Combining N-representability conditions on a budget: 10 electrons in 8 orbitals of fulminic acid with its C–N bond stretched to 1.55 Å

Fulminic acid (CHNO, SMILES C#[N+][O-]), with its C–N bond stretched from 1.15 to 1.55 Å. It lies along z. Bond lengths in Å: N–O 1.18. We keep 10 electrons in 8 localized RHF/cc-pVDZ orbitals, and freeze the other 12. Filled in the mean field: 1 = sp(O), 2 = σ(C–N), 3 = px(O), 4 = πx(C–N), 5 = πy(C–N). Empty: 6 = πx*(C–N–O), 7 = πy*(C–N–O), 8 = σ*(C–N).

H = Σ h_pq E_pq + ½ Σ (pq|rs)(E_pq E_rs − δ_qr E_ps), where E_pq = a_p†a_q + b_p†b_q, and a and b annihilate up and down electrons. Our bounds are for this finite model, defined by these rounded integrals, with h_pq = h_qp, (pq|rs) = (qp|rs) = (rs|pq) and all others zero. Repulsion integrals under 8 were replaced by their mean field. All energies are in millihartree.
h11 = −4622, h22 = −4870, h33 = −4302, h44 = −3800, h55 = −3812, h66 = −3823, h77 = −3878, h88 = −3807, h12 = 46, h18 = 14, h28 = 381, h34 = −352, h36 = −128, h46 = 560, h57 = 551
(11|11) = 874, (11|22) = 266, (11|33) = 664, (11|44) = 247, (11|55) = 247, (11|66) = 360, (11|77) = 360, (11|88) = 242, (22|22) = 727, (22|33) = 329, (22|44) = 515, (22|55) = 515, (22|66) = 494, (22|77) = 494, (22|88) = 655, (33|33) = 656, (33|44) = 308, (33|55) = 299, (33|66) = 404, (33|77) = 384, (33|88) = 302, (44|44) = 463, (44|55) = 428, (44|66) = 450, (44|77) = 420, (44|88) = 510, (55|55) = 463, (55|66) = 420, (55|77) = 450, (55|88) = 510, (66|66) = 477, (66|77) = 444, (66|88) = 494, (77|77) = 477, (77|88) = 494, (88|88) = 703
(13|13) = 101, (16|16) = 30, (17|17) = 30, (24|24) = 67, (25|25) = 67, (26|26) = 36, (27|27) = 36, (28|28) = 156, (34|34) = 29, (36|36) = 104, (37|37) = 8, (45|45) = 18, (46|46) = 147, (47|47) = 13, (48|48) = 33, (56|56) = 13, (57|57) = 147, (58|58) = 33, (67|67) = 17, (68|68) = 37, (78|78) = 37
(11|12) = −8, (11|18) = −50, (11|28) = −43, (11|34) = 28, (11|36) = 192, (11|46) = −76, (11|57) = −76, (22|18) = 19, (22|28) = −92, (22|34) = 32, (22|36) = −78, (22|46) = −89, (22|57) = −89, (33|12) = −12, (33|18) = −26, (33|28) = −51, (33|34) = 42, (33|36) = 146, (33|46) = −87, (33|57) = −83, (44|18) = 15, (44|28) = −25, (44|34) = 13, (44|36) = −72, (44|46) = −31, (44|57) = −28, (55|18) = 15, (55|28) = −25, (55|34) = 12, (55|36) = −61, (55|46) = −28, (55|57) = −31, (66|28) = −42, (66|34) = 23, (66|36) = −29, (66|46) = −51, (66|57) = −46, (77|28) = −42, (77|34) = 21, (77|36) = −24, (77|46) = −46, (77|57) = −51, (88|12) = 9, (88|18) = 25, (88|28) = 12, (88|36) = −89
(12|28) = 10, (12|46) = 11, (12|57) = 11, (13|16) = 53, (16|24) = 9, (17|25) = 9, (18|28) = 8, (18|36) = −18, (18|46) = 8, (18|57) = 8, (23|26) = −11, (23|48) = −10, (24|26) = −30, (24|38) = −15, (24|68) = 45, (25|27) = −30, (25|78) = 45, (26|48) = 28, (26|68) = −15, (27|58) = 28, (27|78) = −15, (28|34) = −47, (28|46) = 117, (28|57) = 117, (34|46) = −63, (34|57) = −52, (36|46) = −13, (36|57) = −14, (38|68) = −12, (45|67) = 15, (46|57) = 121, (47|56) = 13

What is the best lower bound on the energy E of the lowest singlet that we can find, if the conditions that we add to P, Q and G may cost 3000 in all? The variational 2-RDM (two-electron reduced density matrix) lower bound, or bootstrap, is a semidefinite program. Its unknowns are the one- and two-body moments (expectation values), and it minimizes ⟨H⟩ under conditions that the true state meets. The moments that it finds, the minimizer, need not be those of any state. They can be taken real, and averaged over spin rotations and the changes of orbitals' signs that leave H unchanged. We start with the sum rules ⟨N⟩ = 10, ⟨E_pq N⟩ = 10⟨E_pq⟩ and ⟨S²⟩ = 0, and with ⟨O†O⟩ ≥ 0 for every O that removes two electrons (the P condition), adds two (Q) or moves one (G).

For orbital 1, say, α1 = a1†a1, β1 = b1†b1, α1′ = 1 − α1, n1 = E11, m1 = 2 − n1, S1 is its spin, and z1, s1 and d1 project on zero, single and double occupation. A configuration lists the number of electrons in each orbital. The upper bound comes from a trial state, here the lowest singlet eigenvector, at −25083.533. Its main configurations, with their weights rounded down, are 22222000 85.2%, 22202200 3.3%, 22211110 2.8%, 22220020 2.6%, 21221011 0.97%, 21212101 0.97%. Numbers are computed in floating point unless they are called proved. Proved bounds are rounded outwards. Unproved energies and gains can be off by 1 in their last digit, as we round them so that they add up. Working uses the printed numbers, an expectation value given without working uses the unrounded moments, and a 0 may be a small number rounded.

P, Q and G give −25100.359, which leaves a gap of 16.826. We show a few of the moments, rounded, in units of 10⁻³. We mostly pick ones that differ a lot from the trial state's, or that a test below depends on.
moment | meaning | trial state | minimizer
n7 | electrons in πy*(C–N–O) | 111 | 149
m2m3 | holes in σ(C–N) times holes in px(O) | 2 | 18
m2n8 | holes in σ(C–N) times electrons in σ*(C–N) | 46 | 62
m3n6 | holes in px(O) times electrons in πx*(C–N–O) | 65 | 100
m3n7 | holes in px(O) times electrons in πy*(C–N–O) | 8 | 73
m5n7 | holes in πy(C–N) times electrons in πy*(C–N–O) | 174 | 225
E64E75 | electrons from πx(C–N) to πx*(C–N–O) and from πy(C–N) to πy*(C–N–O) | −291 | −354
Against the trial state, the minimizer changes the terms of H that move no electrons by +23.39. Among the others, it saves most on moving two electrons from πx(C–N) and πy(C–N) to πx*(C–N–O) and πy*(C–N–O) (−14.83), then a pair from px(O) to πx*(C–N–O) (−5.84), then an electron from px(O) to πx*(C–N–O) (−4.99).
With K = n6 + n7 + n8 electrons excited, ⟨K(K − 1)⟩/⟨K⟩ would be 1 for double excitations alone. It is 1.25 in the trial state and 1.60 in the minimizer, whose excitations come in larger bunches.

Erdahl's T1 condition is ⟨O†O + OO†⟩ ≥ 0 for any sum O of products of three annihilators. The three-body terms cancel. T2 is like T1, but for products of a creator followed by two annihilators. The negative eigenvalues of the whole T1 matrix, over spin orbitals, add up to −264 in those units, with most weight on products of the orbitals 367 (18%), 458 (6%), 268 (5%) and 346 (5%). Those of T2 add up to −1629, led by 5†36 (3%), 4†37 (3%), 5†37 (3%) and 7†57 (2%).

To find the numbered tests, we scan thousands of simple inequalities at the minimizer, and pick a few that it breaks, favouring short ones with a large estimated gain.

(1) An odd number of electrons in σ(C–N), px(O) and σ*(C–N) leaves a net spin. With Y = m2 − m3 − n8 + 1 and T = S2 − S3 + S8, Y + 2Tz is odd, so its square is at least 1, and averaging over rotations gives 3Y² + 4T² ≥ 3.
⟨Y²⟩ = ⟨1 + 3 m2 − m3 − n8 + 2 z2 + 2 z3 + 2 d8 − 2 m2m3 − 2 m2n8 + 2 m3n8⟩ = 1000 + 3(40) − 54 − 48 + 2(10) + 2(18) + 2(13) − 2(18) − 2(62) + 2(3) = 946
⟨T²⟩ = ⟨¾ s2 + ¾ s3 + ¾ s8 − 2 S2·S3 + 2 S2·S8 − 2 S3·S8⟩ = ¾(20) + ¾(18) + ¾(23) − 2(2) + 2(−9) − 2(0) = 23.75
⟨3Y² + 4T² − 3⟩ = 3(946) + 4(23.75) − 3000 = −67, which is impossible. The trial state gives 83.

(2) X = m3 + m4 − n6, or 4 less the electrons in px(O), πx(C–N) and πx*(C–N–O), takes integer values, so X² ≥ X.
⟨X⟩ = ⟨m3 + m4 − n6⟩ = 54 + 152 − 181 = 25
⟨X²⟩ = ⟨m3 + m4 + n6 + 2 z3 + 2 z4 + 2 d6 + 2 m3m4 − 2 m3n6 − 2 m4n6⟩ = 54 + 152 + 181 + 2(18) + 2(44) + 2(69) + 2(24) − 2(100) − 2(246) = 5
⟨½X(X − 1)⟩ = ½(5) − ½(25) = −10, which is impossible. The trial state gives 2.9.

(3) An odd number of electrons in σ(C–N), px(O) and σ*(C–N) leaves a net spin. With Y = m2 − m3 − n8 + 1 and T = 2 S1 + S2 − S3 + S8, Y + 2Tz is odd, so 3Y² + 4T² ≥ 3.
⟨Y²⟩ = ⟨1 + 3 m2 − m3 − n8 + 2 z2 + 2 z3 + 2 d8 − 2 m2m3 − 2 m2n8 + 2 m3n8⟩ = 1000 + 3(40) − 54 − 48 + 2(10) + 2(18) + 2(13) − 2(18) − 2(62) + 2(3) = 946
⟨T²⟩ = ⟨3 s1 + ¾ s2 + ¾ s3 + ¾ s8 + 4 S1·S2 − 4 S1·S3 + 4 S1·S8 − 2 S2·S3 + 2 S2·S8 − 2 S3·S8⟩ = 3(0) + ¾(20) + ¾(18) + ¾(23) + 4(0) − 4(0) + 4(0) − 2(2) + 2(−9) − 2(0) = 23.75
⟨3Y² + 4T² − 3⟩ = 3(946) + 4(23.75) − 3000 = −67, which is impossible. The trial state gives 83. Mixing in 67/150 ≈ 45% of the trial state would repair it, so alone it can close at most that much of the gap.

(4) X = n7 + n8 − m2 − m5, the electrons in σ(C–N), πy(C–N), πy*(C–N–O) and σ*(C–N) less 4, takes integer values, so X² ≥ X.
⟨X⟩ = ⟨n7 + n8 − m2 − m5⟩ = 149 + 48 − 40 − 130 = 27
⟨X²⟩ = ⟨m2 + m5 + n7 + n8 + 2 z2 + 2 z5 + 2 d7 + 2 d8 + 2 m2m5 − 2 m2n7 − 2 m2n8 − 2 m5n7 − 2 m5n8 + 2 n7n8⟩ = 40 + 130 + 149 + 48 + 2(10) + 2(38) + 2(56) + 2(13) + 2(28) − 2(34) − 2(62) − 2(225) − 2(40) + 2(37) = 9
⟨½X(X − 1)⟩ = ½(9) − ½(27) = −9, which is impossible. The trial state gives 2.9.

T2′ extends T2 by letting each of its two squares add its own single annihilators, on any of the same orbitals, to O. Braces limit O to some orbitals. Three sets in braces give the orbitals for each of O's three factors. Doublet or quartet limits O to that spin. We can ask that a few orbitals have a positive reduced density matrix, with only the electron numbers and spins that the other orbitals can complete. Its higher moments are new unknowns, shared with any other condition on those orbitals.
A condition's cost is its number of Lagrange multipliers: one for an equation or inequality, and r(r + 1)/2 for each spin block with r rows, which makes 6304 for P, Q and G. Its least eigenvalue is that of its matrix at the current minimizer, in the moments' units, with a row for each distinct product of operators. Its gain is the rise in the bound when we add it and solve again. A density matrix has a row for each allowed state. Higher moments are chosen to make the least eigenvalue as large as possible, even where kept conditions share them.
These are the candidates, each tried on its own. Some come from the tests. The others are of types drawn at random, with any orbitals picked from many choices for a large estimated gain, at this minimizer or at the one with another candidate added.
condition | cost | least eigenvalue | gain
(a) (3) alone | 1 | – | 0.198
(b) density matrix of {3,4,6} | 105 | −0.42 | 0.501
(c) doublet T2 on {2,8}†{3,4,6}{3,4,6} | 171 | −6.7 | 0.956
(d) T1 on {3,4,5,6,7} | 875 | −16 | 1.570
(e) quartet T2 on {3,4,5,6,7} | 1275 | −12 | 1.932
(f) T2 on {3,4,5,7}†{3,6}{3,4,6,7} | 1386 | −13 | 1.536
(g) T1 on {2,8}{2,3,4,5,6}{3,4,5,6,8} | 1411 | −6.9 | 0.821
(h) T2′ on {3,4,5,7}†{3,6}{3,5,6,7} | 1921 | −6.5 | 2.084

Do the gains add? We try some pairs.
conditions | cost | sum of their gains | gain together
(a) and (d) | 876 | 1.768 | 1.893
(a) and (f) | 1387 | 1.734 | 1.792
(a) and (g) | 1412 | 1.019 | 1.020
(a) and (h) | 1922 | 2.282 | 2.084
(b) and (d) | 980 | 2.071 | 1.832
(b) and (f) | 1491 | 2.037 | 1.715
(c) and (d) | 1046 | 2.526 | 2.708
(c) and (e) | 1446 | 2.888 | 3.102
(c) and (f) | 1557 | 2.492 | 2.453
(c) and (g) | 1582 | 1.777 | 1.802
(c) and (h) | 2092 | 3.040 | 2.836
(f) and (g) | 2797 | 2.357 | 2.205
Of these pairs, (b) and (f) overlap most, by 0.322. (c) and (e) help each other most, by 0.214.

These are all the combinations that fit the budget and leave no room for another candidate.
conditions | cost | sum of their gains | gain together
(a), (b), (c), (d) and (e) | 2427 | 5.157 | 3.401
(a), (b), (c), (d) and (f) | 2538 | 4.761 | 3.113
(a), (b), (c), (d) and (g) | 2563 | 4.046 | 4.118
(a), (b), (c), (e) and (f) | 2938 | 5.123 | 3.366
(a), (b), (c), (e) and (g) | 2963 | 4.408 | 4.276
(a), (b), (c) and (h) | 2198 | 3.739 | 2.847
(a), (b), (d) and (h) | 2902 | 4.353 | 2.948
(a), (b), (f) and (g) | 2903 | 3.056 | 2.705
(a), (c), (d) and (h) | 2968 | 4.808 | 3.570
(a), (c), (f) and (g) | 2969 | 3.511 | 3.230
We keep (a), (b), (c), (e) and (g). Adding up the separate gains would have chosen (a), (b), (c), (d) and (e), and lost 0.875.

The gap is now 12.550. What is still wrong with the minimizer? The unit is now 10⁻⁴.
moment | meaning | trial state | minimizer
n7 | electrons in πy*(C–N–O) | 1106 | 1380
z1 | sp(O) empty | 2 | 7
m3n7 | holes in px(O) times electrons in πy*(C–N–O) | 80 | 331
S5·S8 | spin correlation of πy(C–N) and σ*(C–N) | 27 | 58
E64E75 | electrons from πx(C–N) to πx*(C–N–O) and from πy(C–N) to πy*(C–N–O) | −2914 | −3467
Against the trial state, the minimizer changes the terms of H that move no electrons by +18.82. Among the others, it saves most on moving two electrons from πx(C–N) and πy(C–N) to πx*(C–N–O) and πy*(C–N–O) (−12.90), then two electrons from σ(C–N) and πx(C–N) to πx*(C–N–O) and σ*(C–N) (−4.26).

The negative eigenvalues of T1 add up to −816, led by 367 (17%), 278 (13%), 248 (9%) and 458 (7%). Those of T2 add up to −6020, led by 5†27 (2%), 7†57 (2%), 5†57 (2%) and 6†58 (2%).

(5) This tests a diagonal element of T2 on sp(O) and σ*(C–N), with u = b1†a1a8, writing (u,v) for ⟨u†v + vu†⟩.
(u,u) = ⟨α1β1′α8 + α1′β1α8′⟩ = ⟨½ m1 − z1 + ⅔ S1·S8⟩ = ½(19.6) − 7.2 + ⅔(−7.8) = −2.6, which is impossible. The trial state gives 0.21.

(6) The spin of πy(C–N) can couple to σ*(C–N) only while that holds one electron, and S5·S8 is −¾ in a singlet and ¼ in a triplet. So S5·S8 ≤ ¼ s8.
⟨¼ s8 − S5·S8⟩ = ¼(208) − 58 = −6, which is impossible. The trial state gives 34.

Leaving out each addition in turn would lose 0.000, 0.094, 0.870, 1.745 and 1.064. So (3) could now be dropped. For comparison, P, Q and G would leave 10.454 with all of T1 at a cost of 15792, or 2.018 with all of T2′ at a cost of 164856.

For the conditions that we kept, the Lagrange multipliers write H as a constant plus terms with nonnegative expectation values (a sum-of-squares certificate, too long to print). Rounding them and the trial state, checking in exact arithmetic and rounding the result outwards proves −25096.084 ≤ E ≤ −25083.533.
Evaluating the certificate in the trial state shows where the remaining gap is, rounded so as to add up: 0.117 in P, 1.561 in Q, 7.014 in G, 0.153 in the density matrix of {3,4,6}, 0.596 in doublet T2 on {2,8}†{3,4,6}{3,4,6}, 2.201 in quartet T2 on {3,4,5,6,7} and 0.908 in T1 on {2,8}{2,3,4,5,6}{3,4,5,6,8}. The other condition has under 0.001.